29 free fermions in a polyomino of 14 squares

· A B C ·
· D E F G
· H I J ·
K L M N ·

A to N are unit squares. Spinless fermions fill the lowest 29 levels λₙ of the continuum −∇² in their union, which has hard walls. Bound each level and the total energy. Which level is sin πx sin πy?

Bounds are rounded outwards (lower ones down, upper ones up). Gaps and percentages come from the printed bounds.

With area 14, the Li–Yau bound on the sum is 2π×29²/14 ≥ 377.4. Cutting the region into rectangles, and freeing each side that isn't entirely wall, lowers every level. A rectangle's levels are π² times the sum of (half-waves/length)² along x and y:

piece | size | hard on | levels/π²
ABCDEFHIJ | 3×3 | left, top | (1/6)² + (1/6)² = 1/18; (1/6)² + (1/2)² = 5/18; (1/2)² + (1/6)² = 5/18; (1/2)² + (1/2)² = 1/2; (1/6)² + (5/6)² = 13/18; (5/6)² + (1/6)² = 13/18; (1/2)² + (5/6)² = 17/18; (5/6)² + (1/2)² = 17/18; (1/6)² + (7/6)² = 25/18; (5/6)² + (5/6)² = 25/18; (7/6)² + (1/6)² = 25/18; (1/2)² + (7/6)² = 29/18; (7/6)² + (1/2)² = 29/18; (5/6)² + (7/6)² = 37/18; (7/6)² + (5/6)² = 37/18; (1/6)² + (3/2)² = 41/18; (3/2)² + (1/6)² = 41/18; (1/2)² + (3/2)² = 5/2; (3/2)² + (1/2)² = 5/2; (7/6)² + (7/6)² = 49/18; too high: (5/6)² + (3/2)² = 53/18
G | 1×1 | right, bottom, top | (1/2)² + 1 = 5/4; too high: (3/2)² + 1 = 13/4
KLMN | 4×1 | left, right, bottom | (1/4)² + (1/2)² = 5/16; (1/2)² + (1/2)² = 1/2; (3/4)² + (1/2)² = 13/16; 1 + (1/2)² = 5/4; (5/4)² + (1/2)² = 29/16; (1/4)² + (3/2)² = 37/16; (1/2)² + (3/2)² = 5/2; (3/2)² + (1/2)² = 5/2; too high: (3/4)² + (3/2)² = 45/16

Hard partitions raise every level:

piece | size | levels/π²
ABCDEFHIJLMN | 3×4 | (1/3)² + (1/4)² = 25/144; (1/3)² + (1/2)² = 13/36; (2/3)² + (1/4)² = 73/144; (1/3)² + (3/4)² = 97/144; (2/3)² + (1/2)² = 25/36; (2/3)² + (3/4)² = 145/144; 1 + (1/4)² = 17/16; (1/3)² + 1 = 10/9; 1 + (1/2)² = 5/4; (2/3)² + 1 = 13/9; 1 + (3/4)² = 25/16; (1/3)² + (5/4)² = 241/144; (4/3)² + (1/4)² = 265/144; 1 + 1 = 2; (2/3)² + (5/4)² = 289/144; (4/3)² + (1/2)² = 73/36; (4/3)² + (3/4)² = 337/144; (1/3)² + (3/2)² = 85/36; 1 + (5/4)² = 41/16; (2/3)² + (3/2)² = 97/36; (4/3)² + 1 = 25/9; (5/3)² + (1/4)² = 409/144; (5/3)² + (1/2)² = 109/36; (1/3)² + (7/4)² = 457/144; 1 + (3/2)² = 13/4; (4/3)² + (5/4)² = 481/144; (5/3)² + (3/4)² = 481/144; too high: (2/3)² + (7/4)² = 505/144
G, K | 1×1 | 1 + 1 = 2; too high: 1 + 2² = 5

Crouzeix–Raviart levels μₙ on triangles of diameter at most h give 1/λₙ ≤ 1/μₙ + (0.1893h)² (Liu). This proves λ₃₃ ≥ 37.4, which lets the Lehmann–Goerisch method turn 32 piecewise polynomial Ritz functions into lower bounds. Level by level, there are four lower bounds and two upper ones:

n | ≥ cut | ≥ enclosing 5×4 box | ≥ Liu | ≥ Lehmann | ≤ Ritz | ≤ partitioned
1 | 0.54 | 1.01 | 1.64 | 1.65148 | 1.65149 | 1.72
2 | 2.74 | 2.19 | 3.48 | 3.49085 | 3.49086 | 3.57
3 | 2.74 | 2.86 | 4.69 | 4.71455 | 4.71457 | 5.01
4 | 3.08 | 4.04 | 6.43 | 6.45954 | 6.45955 | 6.65
5 | 4.93 | 4.16 | 6.60 | 6.62359 | 6.62360 | 6.86
6 | 4.93 | 5.94 | 9.15 | 9.22016 | 9.22018 | 9.94
7 | 7.12 | 6.02 | 9.73 | 9.79066 | 9.79069 | 10.49
8 | 7.12 | 6.93 | 10.81 | 10.87297 | 10.87298 | 10.97
9 | 8.01 | 7.13 | 10.97 | 11.04603 | 11.04605 | 12.34
10 | 9.32 | 8.78 | 13.26 | 13.33566 | 13.33568 | 14.26
11 | 9.32 | 9.10 | 13.84 | 13.94388 | 13.94391 | 15.43
12 | 12.33 | 10.26 | 14.67 | 14.76127 | 14.76129 | 16.52
13 | 12.33 | 10.48 | 15.95 | 16.05396 | 16.05398 | 18.17
14 | 13.70 | 11.44 | 16.43 | 16.56154 | 16.56156 | 19.74
15 | 13.70 | 11.86 | 18.30 | 18.45496 | 18.45498 | 19.74
16 | 13.70 | 12.33 | 19.54 | 19.70189 | 19.70194 | 19.74
17 | 15.90 | 13.42 | 19.60 | 19.73920 | 19.73921 | 19.81
18 | 15.90 | 14.82 | 19.69 | 19.87239 | 19.87243 | 20.02
19 | 17.88 | 15.42 | 22.25 | 22.46980 | 22.46991 | 23.10
20 | 20.28 | 15.81 | 23.00 | 23.25785 | 23.25790 | 23.31
21 | 20.28 | 16.18 | 24.47 | 24.69841 | 24.69861 | 25.30
22 | 22.48 | 16.67 | 25.39 | 25.67089 | 25.67111 | 26.60
23 | 22.48 | 17.00 | 26.12 | 26.40240 | 26.40264 | 27.42
24 | 22.82 | 18.97 | 26.50 | 26.84623 | 26.84645 | 28.04
25 | 24.67 | 19.73 | 28.32 | 28.68037 | 28.68086 | 29.89
26 | 24.67 | 19.76 | 29.78 | 30.20698 | 30.20775 | 31.33
27 | 24.67 | 19.96 | 30.82 | 31.28853 | 31.28903 | 32.08
28 | 24.67 | 21.73 | 31.36 | 31.74436 | 31.74583 | 32.97
29 | 26.86 | 21.81 | 31.90 | 32.33188 | 32.33347 | 32.97

Below, bracketing sums the cut and partitioned columns, and the finer Liu row and the last row sum theirs. The other rows are separate runs. Rows with a polynomial degree use Lehmann–Goerisch and Ritz, on meshes that are plain or graded towards the re-entrant corners. Liu's totals are compared with the last upper bound.

method | size | total ≥ | total ≤ | gap/upper | time
bracketing | 3 and 3 pieces | 409 | 544 | 25% | –
Liu, h = 0.35 | 636 edges | 451.5 | – | 13% | 80 ms
Liu, h = 0.088 | 10608 edges | 514.6 | – | 1.0% | 2.1 s
degree 2 | 189 functions | no bound, as Ritz value 32 is 38.51 | 544.7 | – | 10 ms
degree 3 | 451 functions | 513.9 | 521.5 | 1.5% | 40 ms
degree 3, graded | 757 functions | 516.1 | 521.0 | 0.94% | 80 ms
degree 5, graded | 3051 functions | 519.8922 | 519.8986 | 0.0012% | 0.3 s

The function sin πx sin πy vanishes on every grid line, so 2π² = 19.739… is an exact level. Only the enclosure of λ₁₇ contains it, so it is that level, and simple. It has 14 nodal domains, where Courant's theorem allows 17.